A three-state model of the occupation of 1δ in PCl⁻, bounded by hand

PCl⁻ has a bond of 2.20 Å, with z pointing from P to Cl. Take the Coulomb Hamiltonian Ĥ of 9 electrons (24 more are frozen) in 7 orbitals: 3π⁴ 9σ² 4π³ of Hartree–Fock (ROHF) in aug-cc-pVDZ, and the 2 virtual combinations with the largest summed exchange integrals with them. A is the occupation of 1δ, the number of electrons in that shell.

Keep only the ROHF determinant Φ and the normalized parts 3π² → 1δ² of ĤΦ and 3π 4π → 1δ² of ĤΦ. In that order, rounding defines a finite model. With rows separated by semicolons, the energy above Φ's, in 0.01 Eh, is
H = [0, 23, 7; 23, 235, −4; 7, −4, 228],
and A = 0.1B, with
B = [0, 0, 0; 0, 20, 0; 0, 0, 20].
Enclose ⟨B⟩ in the lowest eigenvector ψ of H, whose eigenvalue is E₀. Bounds are rounded outwards.

The bounds on s² and 2sΔ, and the second proof's energy U, are rounded up before they are used. Widths and the percentage come from the printed numbers.

Without its first row and column, H has Gershgorin discs that start at 235 − 4 = 231 and 228 − 4 = 224. By interlacing, its second eigenvalue is at least β = 224. The discs of B give 0 ≤ B ≤ 20. A trial vector with mean energy U and variance σ² is within an angle of ψ whose sine s obeys s² ≤ σ²/(σ² + (β − U)²). If B has mean b and variance Δ² in it, splitting ψ along and across it gives b − 2sΔ − s²(b − 0) ≤ ⟨B⟩ ≤ b + 2sΔ + s²(20 − b).

Φ itself has U = b = 0, σ² = 23² + 7² = 578 and Δ² = 0. So s² ≤ 578/(578 + 224²) ≈ 0.0114, 2sΔ ≤ 0, and ⟨B⟩ lies in [0.00, 0.23].

First-order perturbation theory gives (1, −23/235, −7/228), and 20 times that rounds to v = (20, −2, −1). Then v·v = 405, Hv = (−53, −6, −80) and Bv = (0, −40, −20), so U = −968/405 ≈ −2.3901, σ² = 9245/405 − U² ≈ 17.114, b = 100/405 ≈ 0.247 and Δ² = 2000/405 − b² ≈ 4.877. So s² ≤ 17.114/(17.114 + 226.39²) ≈ 0.000334, 2sΔ ≤ 0.0808, and ⟨B⟩ lies in [0.16, 0.34].

Correcting each entry but the first by its residual over H_ii − U gives (20, −2 + 10.8/237.4, −1 + 82.4/230.4), and 5 times that rounds to v = (100, −10, −3). Then v·v = 10109, Hv = (−251, −38, 56) and Bv = (0, −200, −60), so U = −24888/10109 ≈ −2.461965, σ² = 67581/10109 − U² ≈ 0.62396, b = 2180/10109 ≈ 0.216 and Δ² = 43600/10109 − b² ≈ 4.266. So s² ≤ 0.62396/(0.62396 + 226.462²) ≈ 1.22×10⁻⁵, 2sΔ ≤ 0.0145, and ⟨B⟩ lies in [0.201, 0.231].

Correcting each entry but the first by its residual over H_ii − U gives (100, −10 + 62.6/237.5, −3 − 48.6/230.5), and 5 times that rounds to v = (500, −49, −16). Then v·v = 252657, Hv = (−1239, 49, 48) and Bv = (0, −980, −320), so U = −622669/252657 ≈ −2.4644835, σ² = 1539826/252657 − U² ≈ 0.020853, b = 53140/252657 ≈ 0.210 and Δ² = 1062800/252657 − b² ≈ 4.162. So s² ≤ 0.020853/(0.020853 + 226.464²) ≈ 4.07×10⁻⁷, 2sΔ ≤ 0.00261, and ⟨B⟩ lies in [0.2077, 0.2130].

A second proof needs no gap. If H + λB − L is positive, its mean in ψ gives λ⟨B⟩ ≥ L − E₀ ≥ L − U, with U = −2.46448 from the last v. Each L is just under the lowest eigenvalue of H + λB, found numerically, at the best of 12 round λ of each sign. For λ = 0.1 and L = −2.44394 that matrix is [2.44394, 23, 7; 23, 239.44394, −4; 7, −4, 232.44394]. Eliminating from the last row up, exactly but shown rounded, leaves [2.233136, 23.120459; 23.120459, 239.375106], and finally 2.233136 − 23.120459²/239.375106 ≈ 7×10⁻⁶. All pivots are positive, so ⟨B⟩ ≥ (−2.44394 + 2.46448)/0.1 = 0.2054.

For λ = −0.1 and L = −2.48556 that matrix is [2.48556, 23, 7; 23, 235.48556, −4; 7, −4, 228.48556]. Eliminating from the last row up, exactly but shown rounded, leaves [2.271104, 23.122546; 23.122546, 235.415534], and finally 2.271104 − 23.122546²/235.415534 ≈ 5×10⁻⁶. All pivots are positive, so ⟨B⟩ ≤ (−2.48556 + 2.46448)/(−0.1) = 0.2108.

The two intervals are about equally wide. Together they put ⟨B⟩ in [0.2077, 0.2108], and this model's ⟨A⟩ in [0.02077, 0.02108]. Diagonalization (uncertified) gives E₀ = −2.46457, a second eigenvalue of 227.2 against β = 224, and ⟨B⟩ = 0.208, of whose size the width is 1.5%. With all ²B₂ states of these orbitals, ⟨A⟩ would be 0.02; the bounds cover neither the truncation nor the rounding.